Electrons at fillings 2/9, 3/8 and 4/7 of graphene's N = 3 Landau level, with Yukawa repulsion

Spin-polarized electrons on the infinite plane are confined to graphene's N = 3 Landau level, with ν particles per flux quantum. Lengths are in magnetic lengths ℓ, and energies in e²/ℓ. The pair potential is v(r) = exp(−0.3r)/r, with transform v̂(k) = 2π/√(k² + 0.09). The level's form factor is F = 1 − (5/4)x + (1/4)x² − (1/96)x³, with x = k². We bound ε, the least interaction energy per particle less the uniform mean field, in this projected model.

Bounds are rounded outwards: lower ones and their terms down, and upper ones (the trial states' energies) up. Gaps and percentages come from the printed numbers.

The guiding centres Rⱼ have a structure factor s = ⟨|Σⱼ exp(ik·Rⱼ)|²⟩/N ≥ 0, averaged over angles and without the mean density's peak. Write x = k² and [f] = ∫s f exp(−x/2) dx. A particle has on average aₘ = 2ν − 2(−1)ᵐ + [Lₘ] ≥ 0 partners of relative angular momentum m, with Laguerre's Lₘ(x). The statistics make aₘ = 0 for even m. Pairs of holes can't be negative in number either, so aₘ ≥ 8 − 4/ν for odd m. With U = (1 − (5/4)x + (1/4)x² − (1/96)x³)² v̂/(4π), ε = ε₀ + [U]/2, where ε₀ = −½∫U exp(−x/2) dx = −0.21508, rounded down. Since s ≥ 0, any W ≤ U has [W] ≤ [U]. A certificate is a W whose moment the constraints bound from below. Interval arithmetic proves each inequality for all x > 0.

Those are the pair constraints. For three-fermion operators O, ⟨O†O + OO†⟩ ≥ 0 gives matrix conditions on the same unknowns. T2 is for a pair with odd m and a hole with angular momentum j about it, up to some m + j. Its diagonal is aₘ/4 + [ψ] ≥ 1, where ψ = 2(i!/(i + l)!) xˡ Lᵢ⁽ˡ⁾(x)² exp(−x/2), i = min(m, j) and l = |m − j|. T1 is for three particles, up to some total angular momentum, and starts with 3a₁ + a₃ ≥ 16 − 16/(3ν).

ν = 2/9.
W = 0.0708L₀ + 0.0273L₂ + 0.019L₃ + 0.0377L₄ + 0.0356L₅ + 0.0191L₆ + 0.0041L₇ = 0.2136 − 0.5837x + 1.0391x²/2 − 1.0513x³/6 + 0.6457x⁴/24 − 0.2363x⁵/120 + 0.0478x⁶/720 − 0.0041x⁷/5040 ≤ U

x | 0.5 | 1.1 | 2 | 4.5 | 7 | 10.3 | 15
U | 0.1239 | 0.0034 | 0.1177 | 0.0611 | 0.1614 | 1.654 | 1.439
W | 0.0314 | 0.0033 | 0.0943 | 0.0608 | 0.1281 | 1.652 | 0.9063

So [W] = 0.1924 − 0.4272ν + 0.019a₃ + 0.0356a₅ + 0.0041a₇, and ε ≥ −0.21508 + 0.04873 = −0.16635.

ν = 3/8. Use T2 for m = 1 and j = 1, with ψ = 2(1 − x)² exp(−x/2). The optimum with pair constraints alone violates it, with a₁/4 + [ψ] = 0.791.
W = 0.0371L₀ + 0.01075L₁ + 0.0149L₂ + 0.0227L₄ + 0.0257L₅ + 0.0142L₆ + 0.0021L₇ + 0.043ψ = 0.12745 − 0.35975x + 0.6652x²/2 − 0.7053x³/6 + 0.4377x⁴/24 − 0.155x⁵/120 + 0.0289x⁶/720 − 0.0021x⁷/5040 + 0.043ψ ≤ U

x | 0.5 | 1 | 2 | 5.2 | 7 | 11.8 | 15
U | 0.1239 | 0.0001 | 0.1177 | 0.0091 | 0.1614 | 2.257 | 1.439
W | 0.0339 | −0.0003 | 0.0826 | 0.0088 | 0.1388 | 2.250 | 1.274

So [W] = 0.1437 − 0.2549ν + 0.0257a₅ + 0.0021a₇ + 0.043(a₁/4 + [ψ] − 1), and ε ≥ −0.21508 + 0.02405 = −0.19103.

ν = 4/7. Use T2 for m = 1 and j = 1, with ψ = 2(1 − x)² exp(−x/2). The optimum with pair constraints alone violates it, with a₁/4 + [ψ] = 0.861.
W = 0.03607L₀ + 0.00954L₁ + 0.01525L₂ + 0.02182L₄ + 0.02448L₅ + 0.01329L₆ + 0.00166L₇ + 0.03816ψ = 0.12211 − 0.34108x + 0.62518x²/2 − 0.65598x³/6 + 0.40167x⁴/24 − 0.13908x⁵/120 + 0.02491x⁶/720 − 0.00166x⁷/5040 + 0.03816ψ ≤ U

x | 0.5 | 1 | 2 | 4 | 5.4 | 7 | 12.6
U | 0.1239 | 0.0001 | 0.1177 | 0.1099 | 0.0021 | 0.1614 | 2.363
W | 0.0319 | −0.0001 | 0.0766 | 0.0890 | 0.0021 | 0.1377 | 2.362

So [W] ≥ 0.02624 + 0.02448(a₅ − 1) + 0.00166(a₇ − 1) + 0.03816(a₁/4 + [ψ] − 1), and ε ≥ −0.21508 + 0.01312 = −0.20196.

Upper bounds come from Hartree–Fock states. Uniform occupation gives νε₀, and each density wave adds its direct energy less its exchange. Laughlin's 1/p state has aₘ = 0 for m < p, so its energy is at most the largest that the constraints then allow. One crystal that converged poorly is left out.

State | ν = 2/9 | ν = 3/8 | ν = 4/7
uniform occupation | −0.0477 | −0.0806 | −0.1229
stripes | −0.1279 (period 6.4) | −0.1569 (period 6.6) | −0.1764 (period 6.7)
triangular Wigner crystal | −0.1222 | −0.1228 | −0.1537 (of holes)
triangular crystal of 2-particle bubbles | −0.1443 | −0.1479 | −0.1638 (of holes)
triangular crystal of 3-particle bubbles | −0.1158 | −0.1616 | −0.1762 (of holes)
Laughlin fluid | 0.1530 (1/3 with quasiholes) | – | –
triangular crystal of 4-particle bubbles | – | −0.1528 | −0.1748 (of holes)
triangular crystal of 5-particle bubbles | – | −0.1346 | −0.1670 (of holes)
domains of Laughlin's 1/3 and 2/3 | – | 0.0015 | −0.0422

Optimized lower bounds follow, first from the pair constraints up to a given m, and last with one group of them left out.

Constraints | ν = 2/9 | ν = 3/8 | ν = 4/7 | Time
s ≥ 0 alone | −0.2151 | −0.2151 | −0.2151 | –
m ≤ 1 | −0.2151 | −0.2151 | −0.2151 | 0.1 s
m ≤ 3 | −0.2151 | −0.2151 | −0.2151 | 0.1 s
m ≤ 5 | −0.1990 | −0.2078 | −0.2115 | 0.1 s
m ≤ 7 | −0.1661 | −0.1945 | −0.2038 | 0.09 s
m ≤ 11 | −0.1640 | −0.1933 | −0.2027 | 0.2 s
m ≤ 15 | −0.1638 | −0.1931 | −0.2026 | 0.2 s
m ≤ 19 | −0.1637 | −0.1931 | −0.2026 | 0.2 s
pairs and T1 to 15 | −0.1637 | −0.1901 | −0.1954 | 0.3 s
pairs and T2 to 4 | −0.1637 | −0.1908 | −0.2013 | 0.2 s
pairs and T2 to 10 | −0.1630 | −0.1831 | −0.1945 | 0.5 s
pairs and T1 to 15 and T2 to 16 | −0.1621 | −0.1813 | −0.1919 | 1.8 s
m ≤ 19 without the statistics' zeros | −0.1640 | −0.1943 | −0.2035 | –
m ≤ 19 without aₘ ≥ 0 | −0.2135 | −0.2138 | −0.2026 | –
m ≤ 19 without hole pairs | – | – | −0.2120 | –

With gaps relative to the best trial state's gain over uniform occupation:
At ν = 2/9, −0.1621 ≤ ε ≤ −0.1443 (18%); T1 and T2 close 8.2% of the gap that pairs leave.
At ν = 3/8, −0.1813 ≤ ε ≤ −0.1616 (24%); T1 and T2 close 37% of the gap that pairs leave.
At ν = 4/7, −0.1919 ≤ ε ≤ −0.1764 (29%); T1 and T2 close 41% of the gap that pairs leave.

The first amplitudes at the relaxations' optima are uncertified, and 0 means under 0.0005.

m | 1 | 3 | 5 | 7
pseudopotential Vₘ | 0.165 | 0.141 | 0.126 | 0.0688
ν = 2/9: aₘ with pair constraints | 0.59 | 0 | 0 | 0
with T1 and T2 | 0.57 | 0 | 0 | 0
in the best trial state | 1.00 | 0.02 | 0.12 | 0.41
ν = 3/8: aₘ with pair constraints | 1.92 | 0 | 0 | 1.44
with T1 and T2 | 1.50 | 0.69 | 0.06 | 2.20
in the best trial state | 1.52 | 0.75 | 0.79 | 1.30
ν = 4/7: aₘ with pair constraints | 2.56 | 1.33 | 1.00 | 2.76
with T1 and T2 | 2.28 | 1.73 | 1.30 | 2.76
in the best trial state | 2.35 | 1.76 | 1.82 | 2.09